Weighted clusters for a compass-type model on the stacked kagome lattice, K = (1, 1)

Spins 1/2 with Pauli matrices σ = (X, Y, Z) sit on the infinite stacked kagome lattice (identical layers directly above each other). Its 3D cell has three sites (A1 to A3), and A2(1,−1,0) is A2 shifted by (1,−1,0) cells. Each cell's nine bonds form two symmetry classes:
class 1, K₁ = 1: x-bonds A1–A2, A1–A2(1,−1,0), A1–A3, A1–A3(0,−1,0), A2–A3, A2–A3(−1,0,0) (in a layer, making sheets)
class 2, K₂ = 1: y-bonds A1–A1(0,0,1), A2–A2(0,0,1), A3–A3(0,0,1) (between layers, making chains)
H = Σ K σᵞᵢσᵞⱼ counts each bond once. Here γ is the bond's own axis. Bound the ground-state energy per site, e.

Bounds are rounded outwards (lower ones down, upper ones up). Gaps and percentages come from the printed numbers.

Let k₁, k₂ be the means of ⟨σᵞσᵞ⟩ over each class. Then e = 2k₁ + k₂. A site's half of its bonds splits by axis into anticommuting sums, with norms (2, 1) at A1. Their squares add, so e ≥ −√(2² + 1²) ≥ −2.2361.

Any state bounds e from above. These repeat a unit along the given cell vectors, perhaps with commuting or disjoint gates on top, so that interval arithmetic can evaluate them on the infinite lattice.
optimized unit | repeated by | e ≤
six unentangled spins | (1,0,0) (0,1,0) (0,0,2) | −1 + 10⁻⁶
six spins with 18 commuting gates exp(−iθSᶻSᶻ), one a bond, in local axes | (1,0,0) (0,1,0) (0,0,2) | −1.1908
one 12-site cluster | (1,0,0) (0,1,1) (0,1,−3) | −1.0991
one 12-site cluster joined by four 3-site gates | (1,0,0) (0,1,1) (0,1,−3) | −1.1947

For Anderson's cluster bound, spread one cell's total couplings, 6 for k₁ and 3 for k₂, over the matching terms in a cluster, to make an operator W. Averaged over its symmetry copies, ⟨W⟩ = 3e in the ground state, so e ≥ λ/3 for its lowest eigenvalue λ. The weights can be tuned, and other terms added with weights that cancel over equivalent places, since neither changes that average. These are six of 42 clusters tried with tuned weights, each the best trade-off of bound and simplicity in its size range, except V, picked as a weaker contrast:
I, a class-2 bond with two of its ten neighbours: A1, A1(0,0,1), A2, A3
II, a class-1 triangle with four of its twelve neighbours: A1, A2, A3, A1(0,0,1), A1(0,0,−1), A3(0,0,1), A3(0,0,−1)
III, a class-1 triangle with six of its twelve neighbours: A1, A2, A3, A1(0,0,1), A1(0,0,−1), A2(0,0,1), A2(0,0,−1), A3(0,0,1), A3(0,0,−1)
IV, a class-1 triangle with eight of its twelve neighbours: A1, A2, A3, A3(−1,0,0), A1(−1,1,0), A2(0,0,1), A2(0,0,−1), A1(0,0,1), A1(0,0,−1), A3(0,0,1), A3(0,0,−1)
V, A1 with two of its six neighbours and eight further sites: A1, A1(0,0,1), A1(0,0,−1), A2(0,0,1), A2(0,0,−1), A3(0,0,1), A3(0,0,−1), A3(0,−1,1), A3(0,−1,−1), A2(1,−1,1), A2(1,−1,−1)
VI, a class-1 triangle with ten of its twelve neighbours: A1, A2, A3, A3(−1,0,0), A1(−1,1,0), A2(0,0,1), A2(0,0,−1), A1(0,0,1), A1(0,0,−1), A3(0,0,1), A3(0,0,−1), A1(0,1,0), A3(0,−1,0)

The table has certified lower bounds on e, with the number of free weights in brackets. The gap is from a row's best bound to the best trial state's energy, relative to that energy's magnitude, 1.1947.
cluster | sites | bonds by class | equal weights | tuned weights | added pair terms | added four-site terms | gap | seconds
I | 4 | 3+1 | −1.6667 | −1.4306 (1) | −1.4306 (3) | none free | 20% | 0.1
II | 7 | 5+4 | −1.5621 | −1.4071 (2) | −1.4071 (9) | −1.3625 (42) | 14% | 0.6
III | 9 | 9+6 | −1.3438 | −1.3351 (1) | −1.3351 (3) | −1.3338 (27) | 12% | 0.4
IV | 11 | 12+6 | −1.3839 | −1.3044 (6) | −1.3033 (33) | not run | 9.1% | 1
V | 11 | 12+2 | −1.6667 | −1.4306 (1) | −1.3863 (9) | not run | 16% | 2
VI | 13 | 14+6 | −1.4081 | −1.3031 (7) | −1.2979 (51) | not run | 8.6% | 33
On VI, tuned weights close 49% of the gap from −1.4081 and added pair terms 2.4%. The 9 sites of III beat the 11 of V by 0.0525.

Number the sites of IV from 1 to 11. Each row's terms share its weight evenly.
for | terms | equal weight | mean in a ground state of that W | tuned weight
k₁ | 1–2, 2–3 | 1 | −0.199 | 1.78
k₁ | 1–3 | 0.5 | −0.199 | 0.72
k₁ | 2–4, 2–5 | 1 | 0.000 | 1.01
k₁ | 4–5 | 0.5 | −1.000 | 0.2
k₁ | 6–8, 6–10, 7–9, 7–11 | 2 | −0.257 | 1.67
k₁ | 8–10, 9–11 | 1 | −0.257 | 0.62
k₂ | 1–8, 1–9, 3–10, 3–11 | 2 | −0.861 | 1.16
k₂ | 2–6, 2–7 | 1 | −0.861 | 1.84
Equal weights let k₁ be −1.000 on 4–5 but 0.000 on the equivalent 2–4. Tuning gives these two terms the weights 0.20 and 0.51, and both means become −0.259 in a mixture of the tuned W's lowest states. With these rounded weights, interval Cholesky factorization proves W ≥ −3.9132, so e ≥ −1.3044.

That optimum still tells apart operators that the lattice makes equivalent. Added terms equalize the set below, the best of up to four tried, using one of the 27 further free weights.
added terms | mean beforehand | weight
Y₆Y₇ | 0.804 | 0.298
Y₈Y₉, Y₁₀Y₁₁ | 0.780 | −0.298
The eight earlier weights are now 1.754, 0.677, 1.044, 0.202, 1.582, 0.741, 1.036, 1.964. With this rounding, W ≥ −3.9101, so e ≥ −1.3034, a gain of 0.001. The table's −1.3033 comes from a separate certificate, with all 33 free weights tuned to seven decimals.

The best lower bound is the table's entry for VI with added pair terms, whose certificate isn't printed. So −1.2979 ≤ e ≤ −1.1947, which is 0.1947 to 0.2979 below the unentangled state's −1. Diagonalizing 12 sites with periods (1,0,1) (1,−1,−1) (0,1,−2) gives an uncertified −1.2421.
uncertified mean | optimum of cluster VI | best trial state | difference × coefficient in e
k₁ | −0.2569 | −0.1711 | 0.1716
k₂ | −0.7839 | −0.8525 | −0.0686
The last column adds up to 0.1030, which differs from cluster VI's gap of 0.1032 owing to rounding.

Retuning cluster IV, without added terms, at other values of K₂ gives these bounds, beside its uncertified means:
K₂ | e ≥ | k₁ | k₂
0.25 | −0.7943 | −0.33 | −0.56
0.5 | −0.9444 | −0.31 | −0.64
0.75 | −1.1155 | −0.29 | −0.72
1.25 | −1.5075 | −0.23 | −0.84
1.5 | −1.7212 | −0.21 | −0.87
2 | −2.1706 | −0.17 | −0.92
Used as a trial state at another K₂, the original ground state has energy e + (k₂)(K₂ − 1), which can't be below that row's bound. Since e ≤ −1.1947, K₂ = 2 gives k₂ ≥ (−2.1706 + 1.1947)/1 ≥ −0.976 and K₂ = 0.25 gives k₂ ≤ (−0.7943 + 1.1947)/(−0.75) ≤ −0.533.